Quantum bond vibrations in the dication of planar [10]annulene, C₁₀H₁₀²⁺

In a Su–Schrieffer–Heeger model without Coulomb terms, 8 π electrons in all, each of spin ½, move on 10 carbon atoms, bonded along 1–2–3–4–5–6–7–8–9–10–1. The one-electron matrix h has −t on each of the 10 bonds, and each t is the coordinate of its own untruncated oscillator, with the potential (t − 1)²/κ and the quantum ω. In units of an unstrained bond's hopping, κ = 0.8 and ω = 0.1. Enclose the ground energy E, counted from the free oscillators' zero-point energy.

Bounds are rounded outwards (lower ones down, upper ones up), and both terms of a bond's energy are rounded so as to lower it. The tables' gaps come from the printed numbers.

At t = 1, det(x + h) = (x − 2)(x + 2)(x² − x − 1)²(x² + x − 1)². The occupied Hückel levels are −2.000, −1.618, −1.618, −0.618, which give −11.708. A Lewis structure that doubles 1–10, 2–3, 4–5, 6–7, at t = 1.8, gives E ≤ −4·2.8 = −11.2.

At any geometry the electrons' energy is at least −tr|X| − 2μ, with X = h − μ, and tr|X| ≤ tr(A + XA⁻¹X)/2 for every matrix A > 0. That is quadratic in the t's, so H lies above a set of softened harmonic oscillators. For μ = 0 and a diagonal A, each atom adds −A/2. A bond gains −ct², with c the mean of 1/A on its two atoms, and its ground energy is −c/(1 − κc) + (ω/2)(√(1 − κc) − 1).
A = 2.2, as in McClelland's bound, gives E ≥ −10·1.1 − 10(0.7143 + 0.0102) = −18.245.

From above, relaxing the bonds to t = 1 + κp, with p the bond order, moves the levels to −2.94, −2.39, −2.38, −1.12, at an elastic cost of 2.981. From the unrounded levels, that determinant gives E ≤ −14.652, and mixing in states with one phonon and one electron–hole pair gives E ≤ −14.707 (40 ms). The unrounded levels' HOMO–LUMO gap goes from 0 to 0.404. The tables give upper minus lower bound relative to the upper bound's gain over Hückel, here 2.999. The choice A = |X|, with μ at the Fermi level, makes the inequality exact at one geometry. At the relaxed one its diagonal is 1.84, 2.03, 1.92, 1.92, 2.03, 1.84, 2.03, 1.92, 1.92, 2.03. The first row is worked above, and the last bound is a separate certificate with a full matrix A.
A | E ≥ | gap
a number | −18.245 | 118%
|X| with every t ≈ 1.47 | no bound: A is singular | undefined
|X| at the relaxed geometry | no bound: the oscillators are unstable | undefined
optimized (0.1 s) | −15.102 | 13%

The optimized A leaves frequencies of 0.10, 0.26, 0.26, 0.46, 0.46, 0.62, 0.62, 0.73, 0.73, 0.76 times ω. Against the determinant it loses 0.450, 44% of that in the potential's minimum and 56% in zero-point energy, while the phonon admixture gains 0.055. Uncertified:
bonds | relaxed t | mean t in the lower bound
1–2, 1–10, 5–6, 6–7 | 1.41 | 1.46
2–3, 4–5, 7–8, 9–10 | 1.63 | 1.46
3–4, 8–9 | 1.26 | 1.46

one change | range of relaxed t | E ≥, relaxed A | E ≥, optimized A | E ≤ | gap
ω = 0.03 | as above | unstable | −14.924 | −14.670 | 8.6%
ω = 0.3 | as above | unstable | −15.550 | −14.789 | 25%
ω = 0.5 | as above | unstable | −15.924 | −14.853 | 34%
ω = 1 | as above | unstable | −16.715 | −14.974 | 53%
κ = 0.1 | 1.04 to 1.08 | unstable | −12.216 | −12.085 | 35%
κ = 0.2 | 1.07 to 1.15 | unstable | −12.643 | −12.459 | 25%
κ = 0.3 | 1.11 to 1.23 | unstable | −13.058 | −12.833 | 20%
κ = 1.2 | 1.36 to 1.96 | unstable | −16.759 | −16.215 | 12%
κ = 1.5 | 1.42 to 2.21 | unstable | −18.024 | −17.353 | 12%